The magnetization curve of the spin-2 XXZ chain with biquadratic exchange

Each site n ∈ ℤ has a spin Sₙ of length 2 (ħ = 1), and

H = H₀ − h Sᶻ_total, with H₀ = Σₙ [SˣₙSˣₙ₊₁ + SʸₙSʸₙ₊₁ + 2 SᶻₙSᶻₙ₊₁ + 0.1 (Sₙ·Sₙ₊₁)²].

Bound M, the ground state's Sᶻ per site, for h ≥ 0.

Bounds on energies, M and h are rounded outwards (lower ones down, upper ones up). Widths come from the printed bounds.

Let e(h) be the ground-state energy per site. At h = 4.5, the translates of

K = 0.5 (Sˣ₁Sˣ₂ + Sʸ₁Sʸ₂) + 0.5 (Sˣ₂Sˣ₃ + Sʸ₂Sʸ₃) + Sᶻ₁Sᶻ₂ + Sᶻ₂Sᶻ₃ + 0.05 (S₁·S₂)² + 0.05 (S₂·S₃)² − 1.1 Sᶻ₁ − 2.3 Sᶻ₂ − 1.1 Sᶻ₃

add up to H. The lowest sectors of K begin at −6.302 for total Sᶻ = −2 (15 states), −6.081 for −1 (18), −5.861 for 0 (19), −5.600 for 1 (18), −5.987 for 2 (15) and −5.871 for 3 (10). So e(4.5) ≥ −6.302.

Below, L ≤ e comes in the same way from clusters of up to four spins, with the best added operator that cancels between translates. These are separate certificates, which are not printed, and L(4.5) = −6.09901 improves on the bound from K. A matrix-product state with ⟨H₀⟩ ≤ ε and magnetization m (both rounded safely) gives e ≤ U = ε − hm, rounded up. Reversing all spins shows that M ≥ 0 for h > 0. A ground state at h is a trial state at h′, so (h′ − h)M ≤ U(h) − L(h′), and the best h′ on each side gives the last column. A cluster certificate proves M = 2 for h > 15.201.

h | ε | m | U | L | proved M
0 | −6.09841 | 0 | −6.09841 | −6.09901 | within ±0.00014
1.5 | −6.09841 | 0 | −6.09841 | −6.09901 | 0 to 0.00020
3 | −6.09841 | 0 | −6.09841 | −6.09901 | 0 to 0.00040
4.5 | −6.09841 | 0 | −6.09841 | −6.09901 | 0 to 0.50
6 | −0.2292 | 1.0793 | −6.705 | −6.839 | 0.40 to 1.29
7.5 | 1.0354 | 1.2678 | −8.4731 | −8.635 | 1.08 to 1.44
9 | 2.2763 | 1.4186 | −10.4911 | −10.628 | 1.23 to 1.59
10.5 | 3.5215 | 1.5466 | −12.7178 | −12.878 | 1.39 to 1.69
12 | 4.7136 | 1.6528 | −15.12 | −15.239 | 1.49 to 1.78
13.5 | 6.03 | 1.7559 | −17.6746 | −17.82501 | 1.62 to 1.86
15 | 8.3218 | 1.9155 | −20.4107 | −20.45001 | 1.72 to 1.993
16.5 | 9.6 | 2 | −23.4 | −23.4 | 2

The trial energy −6.09841 exceeds L(4.5) by at most 0.0006, so M ≤ 0.0006/(4.5 − h) below 4.5. For 0 < h ≤ 3.375, this keeps M within 0 to 0.00054. The trial state at h = 0 has, averaged over n, ⟨SˣₙSˣₙ₊₁ + SʸₙSʸₙ₊₁⟩ = −0.346, ⟨SᶻₙSᶻₙ₊₁⟩ = −3.940 and ⟨(Sₙ·Sₙ₊₁)²⟩ = 21.281.

At h = 3, the rows 0 and 4.5 give (−6.09901 + 6.09841)/3 ≤ M ≤ (−6.09841 + 6.09901)/1.5. That interval depends on the cluster as follows. The row S₁S₂S₃ beats the −6.302 of K on the same cluster, because K has only simple weights and no other added operator.

cluster | L(0) | L(4.5) | M(3) | width, as a part of saturation | time
S₁S₂ | −6.213 | −6.213 | 0 to 0.077 | 3.9% | 0.2 s
S₁S₂S₃ | −6.0997 | −6.0997 | 0 to 0.00086 | 0.043% | 0.4 s
up to 4 spins | −6.09901 | −6.09901 | 0 to 0.00040 | 0.020% | 2 s

The rounded table can't prove an exactly flat plateau, but it limits how wide one can be. A state of magnetization M has ⟨H₀⟩ ≥ L + hM for every row of the first table. To be a ground state it must lie at or below every trial energy, which is possible only between the fields listed here for chosen values of M.

M | ⟨H₀⟩ ≥ | lowest h | highest h
0 | −6.09901 | 0 | (−0.2292 + 6.09901)/1.0793 ≤ 5.44
1 | −0.839 | (−0.839 + 6.09841)/1 ≥ 5.25 | (1.0354 + 0.839)/(1.2678 − 1) ≤ 7.00